Two electrons in a harmonic trap with a dimple, in one dimension

Two electrons (ħ = m = 1) move in the continuum on the whole line, in the potential v(x) = 0.125x² − exp(−(x − 1)²). They have the softened Coulomb repulsion w(r) = 1/√(r² + 0.0625). E is the lowest singlet, and E′ the lowest triplet.

Bounds, including those on v, orbital energies and Onsager's cost, are rounded outwards (lower ones down, upper ones up). Gaps come from the printed numbers.

Cutting the line at ±7 with Neumann conditions can only lower E, and v ≥ 6.124 outside. With one or two electrons out there, their repulsion dropped and the rest bounded as below, the energy is at least −0.312 + 6.124 = 5.812 or 2 × 6.124 = 12.248. So a lower bound for |x| < 7 holds on the whole line, up to 5.812.

Inside the cuts, orbitals 1 to 4 have energies of at least −0.312, 0.493, 1.061, 1.602. Dropping w gives E ≥ −2 × 0.312 = −0.624.

Onsager: w is positive definite, so the two electrons with countercharges 0.5 and 0.6 at −0.5 and 1.25 have energy ≥ 0, self-terms included. In place of their repulsion, v gains 0.5w(|x + 0.5|) + 0.6w(|x − 1.25|), at a cost of ½(2 + 0.5² + 0.6²)w(0) + 0.3w(1.75) ≤ 5.390. The new levels inside the cuts give E ≥ 2 × 1.239 − 5.390 = −2.912, worse than dropping w.

A preliminary trial state gives E ≤ 0.6. Bazley's inequality w ≥ P[P(w + c)⁻¹P]⁻¹P − c holds for any projection P and shift c > 0. If P keeps the orbital products with energy under the cutoff 0.6 + c, all others stay at or above 0.6, and a finite matrix gives the bound. For the orbitals (1,1) alone, ⟨w⟩ ≈ 1.681 would become 1/0.5753 − 0.5 ≈ 1.238 at c = 0.5. The cutoff 1.1 keeps (1,1), (1,2), (1,3) and (2,2), where 1/(w + 0.5) ≈ [[0.575, −0.066, 0.120, −0.124], [−0.066, 0.703, −0.171, 0.090], [0.120, −0.171, 0.876, −0.148], [−0.124, 0.090, −0.148, 0.802]]. From unrounded entries and orbital energies, H becomes [[0.7176, 0.0944, −0.1922, 0.2393], [0.0944, 1.1914, 0.2635, −0.1066], [−0.1922, 0.2635, 1.4971, 0.1713], [0.2393, −0.1066, 0.1713, 1.8136]], which gives 0.555. The best trial state's main configurations in the first eight orbitals have these uncertified weights.
orbitals | energy | in that matrix's lowest state | in the best trial state
(1,1) | −2 × 0.312 = −0.624 | 0.7667 | 0.6631
(1,3) | −0.312 + 1.061 = 0.749 | 0.0922 | 0.1298
(1,2) | −0.312 + 0.493 = 0.181 | 0.0869 | 0.1183
(2,2) | 2 × 0.493 = 0.986 | 0.0542 | 0.0735
(1,4) | −0.312 + 1.602 = 1.290 | left out | 0.0045
(2,3) | 0.493 + 1.061 = 1.554 | left out | 0.0035
(3,3) | 2 × 1.061 = 2.122 | left out | 0.0017
all others | – | under 0.0005 | 0.0056

Rayleigh–Ritz with walls at ±7 gives upper bounds, and gaps are relative to w's effect, 1.22.
c | cutoff | Neumann states | lower | upper | gap | time
0.5 | 1.1 | 4 | 0.555 | 0.632 | 6.3% | 60 ms
2 | 2.6 | 10 | 0.586 | 0.612 | 2.1% | 50 ms
5 | 5.6 | 38 | 0.5950 | 0.6024 | 0.61% | 60 ms
10 | 10.6 | 114 | 0.5973 | 0.5996 | 0.19% | 80 ms
30 | 30.6 | 443 | 0.59822 | 0.59843 | 0.017% | 0.33 s
At the fixed cutoff 10.6, c = 0.5 gives 0.5880, c = 5 gives 0.5957, c = 10 gives 0.5973 and c = 11 gives only the omitted states' 10.6 − 11 = −0.4. Altogether 0.59822 ≤ E ≤ 0.59843.

The same method encloses the other state.
state | bound without w (inside the cuts) | main orbitals and weight | lower | upper | minus E
lowest triplet | 0.181 | (1,2), 94% | 0.744824 | 0.744853 | [0.146394, 0.146633]

Other repulsions give:
w | E | E′ − E
0.1/√(r² + 0.0625) | [−0.45932, −0.45930] | [0.70295, 0.70299]
0.25/√(r² + 0.0625) | [−0.23001, −0.22993] | [0.56422, 0.56432]
0.5/√(r² + 0.0625) | [0.10462, 0.10481] | [0.37383, 0.37405]
1.5/√(r² + 0.0625) | [0.92844, 0.92855] | [0.05721, 0.05736]